Free energy of the Blume–Emery–Griffiths model on the simple cubic lattice

The infinite simple cubic lattice has a site at each integer (x,y,z). Bonds join sites that differ by (1,0,0), (0,1,0) or (0,0,1). Each site has a spin σ = +1, 0 or −1. The Boltzmann weight has a factor (4/5)^(σᵢσⱼ) · (3/4)^(σᵢ²σⱼ²) for each bond and (3/2)^(σᵢ²) for each site. Z sums these weights on a box of N sites with free boundaries. Bound p = lim (ln Z)/N, which is −βf per site.

Bounds are rounded outwards (lower ones down, upper ones up), and the gaps between them come from the printed numbers.

Give the states +, 0, − independent probabilities (3/11, 5/11, 3/11) on every site. By Gibbs–Bogoliubov, p is at least any state's entropy plus its mean log weight, here 1.0671 + (108/121) ln(3/4) + (6/11) ln(3/2), so p ≥ 1.0314.

Order the sites by z, then y, then x, and write the weight as a product of one factor W per site, which depends on that site and on a few earlier ones, its shield. Summing over the last site turns its W into a number R(shield), and so on backwards, so each site multiplies Z by between min R and max R. Moving a positive factor from some sites in one W to their translates in another leaves p unchanged, and can make R more even. Site 0 is the origin, and its shield is the first k of 1, 2, … = (−1,0,0), (0,−1,0), (0,0,−1), (1,−1,0), (0,1,−1), (1,0,−1), (1,1,−1), (2,−1,0), (0,2,−1). Shield states are listed up to reversing all spins.

With nothing moved, only the sites that interact with site 0 matter.
W = (4/5)^(σ₀σ₁ + σ₀σ₂ + σ₀σ₃) · (3/4)^(σ₀²σ₁² + σ₀²σ₂² + σ₀²σ₃²) · (3/2)^(σ₀²), so R(+++) = 0.324 + 1 + 1.236 = 2.560, R(++0) = R(+0+) = R(0++) = 0.540 + 1 + 1.318 = 2.858, R(++−) = R(+−+) = R(+−−) = 0.506 + 1 + 0.791 = 2.297, R(+00) = R(0+0) = R(00+) = 0.900 + 1 + 1.406 = 3.306, R(+0−) = R(+−0) = R(0+−) = 2×0.844 + 1 = 2.688, R(000) = 2×1.500 + 1 = 4.000.
Hence, rounding outwards, 2.297 ≤ e^p ≤ 4.000, and 0.831 ≤ p ≤ 1.387.

At k = 3, move factors from 1 to 0; 2 to 0 and 3 to 0.
W = (4/5)^(σ₀σ₁ + σ₀σ₂ + σ₀σ₃) · (3/4)^(σ₀²σ₁² + σ₀²σ₂² + σ₀²σ₃²) · (3/2)^(σ₀²) · (7/8)^(3σ₀² − σ₁² − σ₂² − σ₃²), so R(+++) = 0.324 + 1.493 + 1.236 = 3.053, R(++0) = R(+0+) = R(0++) = 0.4725 + 1.3061 + 1.1536 ≈ 2.932, R(++−) = R(+−+) = R(+−−) = 0.506 + 1.493 + 0.791 = 2.790, R(+00) = R(0+0) = R(00+) = 0.689 + 1.143 + 1.077 = 2.909, R(+0−) = R(+−0) = R(0+−) = 2×0.7383 + 1.3061 ≈ 2.783, R(000) = 2×1.005 + 1 = 3.010.
Hence, rounding outwards, 2.782 ≤ e^p ≤ 3.053, and 1.023 ≤ p ≤ 1.117.

At k = 5, move factors from 1 to 0; 2 to 0; 3 to 0; 1,2 to 0,4 and 2,3 to 0,5.
W = (4/5)^(σ₀σ₁ + σ₀σ₂ + σ₀σ₃) · (3/4)^(σ₀²σ₁² + σ₀²σ₂² + σ₀²σ₃²) · (3/2)^(σ₀²) · (31/36)^(2σ₀² − σ₁² − σ₃²) · (7/8)^(σ₀² − σ₂²) · (45/44)^(σ₀σ₄ + σ₀σ₅ − σ₁σ₂ − σ₂σ₃). The 122 sums run from R(+0−+−) = 2×0.738 + 1.349 = 2.825 to R(+0+−−) = 0.4517 + 1.3486 + 1.2066 ≈ 3.007.
Hence, rounding outwards, 2.825 ≤ e^p ≤ 3.007, and 1.038 ≤ p ≤ 1.101.

Next, arbitrary moved factors are optimized for each side separately, the lower one by a local search. The upper bound is then the Markov entropy decomposition, which replaces the entropy per site by that of a site given its shield. Gaps are relative to Δ = p − 0.9853, the gain over uniformly random states, which is 0.0753 at the midpoint of the best bounds.
k | shield states | p ≥ | p ≤ | gap/Δ | time
3 | 14 | 1.037 | 1.111 | 98% | 0.1 s
4 | 41 | 1.043 | 1.083 | 53% | 0.2 s
5 | 122 | 1.049 | 1.081 | 42% | 0.3 s
6 | 365 | 1.055 | 1.067 | 16% | 0.3 s
7 | 1,094 | 1.055 | 1.066 | 15% | 1 s
8 | 3,281 | 1.0555 | 1.0654 | 13% | 5 s
9 | 9,842 | 1.0570 | 1.0642 | 9.6% | 18 s

Adding (1,0,−1) at k = 6 divides the gap by 2.7. The Bethe approximation, 1.0601, is not excluded by the bounds. At k = 6, the upper bound is 1.387 with nothing moved, 1.111 with one-site factors, 1.068 with pairs and 1.067 with triples, as with all factors.

The local distribution that attains the k = 9 upper bound has, uncertified, ⟨σᵢσⱼ⟩ = −0.088, ⟨σᵢ²σⱼ²⟩ = 0.300 and ⟨σᵢ²⟩ = 0.560, against 0, 0.298 and 0.545 in the product state. With the weight (3/2)^(σᵢ²) changed to w^(σᵢ²), w = 6/5 gives p ≤ 0.9438 and w = 15/8 gives p ≤ 1.1936. As p is convex in ln w, with slope ⟨σᵢ²⟩, chords to p ≥ 1.0570 prove 0.50 ≤ ⟨σᵢ²⟩ ≤ 0.62, averaged over sites.